Certified bond orders and spin correlations of a triangular prism in the Hubbard model

The six sites have one orbital each, and the nine bonds are 1–2–3, 4–5–6, 1–3, 1–4, 2–5, 3–6 and 4–6. The Hamiltonian is H = −t Σ hᵢⱼ + U Σ nᵢ↑nᵢ↓, where hᵢⱼ = Σσ (c†ᵢσ cⱼσ + h.c.) hops along a bond. Here t = 1 and U = 2, so energies are in units of t.

Consider the lowest state of this finite lattice model with six electrons and total spin S = Sᶻ = 1, or the equal mixture if there are several. We bound its expectation values of seven local operators X, such as h₁₂, n₁↑n₁↓ and S₁·S₂. A bond's order is ⟨hᵢⱼ⟩/2.

Bounds are rounded outwards (lower ones down, upper ones up). Ratios and percentages come from the printed numbers.

The one-electron levels are −3, −1, 0 (twice) and 2 (twice), so six free electrons leave an open shell, with two in the two orbitals at 0. A numerical eigenvector of spin 1 over 225 determinants shows that the lowest triplet has ⟨H⟩ ≤ −5.5901, against −5.3333 for the best determinant found, a correlation energy of 0.2568. So that triplet's ⟨X⟩ lies between the least and greatest values over all moments that obey its ceiling on ⟨H⟩, make ⟨A†B⟩ a positive semidefinite matrix, and have ⟨A†Z⟩ = 0 for Z = Σnᵢ − 6 and the total Sᶻ − 1 and S⁺. They are also invariant under the 12 permutations of the sites that preserve H. A and B run over 1, cᵢσ, nᵢ, nᵢ↑nᵢ↓, cᵢ↑cᵢ↓ and the spins Sᵢ and the families below, together with adjoints, spin-rotated images and i ↔ j.

level | added | moments | ⟨H⟩ ≥ | room under the ceiling | room/correlation energy | seconds for all X
1 | nᵢ↓cᵢ↑ on the 6 sites | 45 | −5.8678 | 0.2777 | 108% | 0.8
2 | Sᶻᵢcⱼ↑ + S⁻ᵢcⱼ↓ on the 9 bonds; Sᶻᵢcₖ↑ + S⁻ᵢcₖ↓ on the 6 pairs i, k two bonds apart | 155 | −5.6678 | 0.0777 | 30% | 3.5
3 | nᵢcⱼ↑ on the 9 bonds; c†ⱼ↓cᵢ↑cᵢ↓ on the 9 bonds; c†ᵢσ cⱼσ′ and cᵢσ cⱼσ′ on the 9 bonds; the spin-½ parts of c†cc, one factor per site, on the 14 connected triples | 712 | −5.5908 | 0.0007 | 0.27% | 150
4 | stationarity conditions, ⟨[H, A†B]⟩ = 0, true of any eigenstate, for A and B of the form cᵢ↑ or nᵢ↓cᵢ↑ | 712 | −5.5908 | 0.0007 | 0.27% | 150

Each end of each interval on ⟨X⟩ has its own verified certificate.

X | free electrons | level 1 | level 2 | level 3 | level 4 | symmetry-averaged trial state
h₁₂ | 1.000 | [0.67, 1.00] | [0.880, 0.988] | [0.9547, 0.9635] | [0.9575, 0.9610] | 0.9597
h₁₄ | 0.667 | [0.53, 0.94] | [0.599, 0.726] | [0.6517, 0.6572] | [0.6532, 0.6560] | 0.6545
h₁₂ − h₁₄ | 0.333 | [−0.26, 0.40] | [0.167, 0.353] | [0.3000, 0.3090] | [0.3026, 0.3063] | 0.3052
n₁↑n₁↓ | 0.222 | [0.088, 0.198] | [0.139, 0.194] | [0.1749, 0.1799] | [0.1764, 0.1785] | 0.1776
S₁·S₂ | −0.062 | [−0.19, 0.46] | [−0.131, −0.076] | [−0.1002, −0.0959] | [−0.0992, −0.0967] | −0.0979
S₁·S₄ | 0.000 | [−0.40, 0.46] | [−0.072, 0.029] | [−0.0028, 0.0025] | [−0.0013, 0.0009] | 0.0001
S₁·S₅ | 0.021 | [−0.40, 0.24] | [−0.007, 0.052] | [0.0212, 0.0243] | [0.0219, 0.0237] | 0.0227

Level 1 proves that the interaction lowers ⟨n₁↑n₁↓⟩. Level 2 proves that ⟨h₁₂⟩ > ⟨h₁₄⟩ and that the interaction lowers ⟨S₁·S₂⟩. Level 3 proves that the spins on sites 1 and 5 are ferromagnetically correlated. Subtracting level 4's intervals of h₁₂ and h₁₄ would give [0.3015, 0.3078], 1.70 times as wide as bounding the difference itself.

A worse trial state raises the ceiling. At level 3 the interval for h₁₄ then grows like this:

ceiling raised by | room | interval | width/√room
0 | 0.0007 | [0.6517, 0.6572] | 0.21
0.0007 | 0.0014 | [0.6505, 0.6582] | 0.21
0.002 | 0.0027 | [0.6487, 0.6596] | 0.21
0.01 | 0.0107 | [0.6415, 0.6659] | 0.24

From the first row to the third, the width goes as the room to the power 0.51, near the ½ expected if the least energy at fixed ⟨X⟩ is quadratic in ⟨X⟩.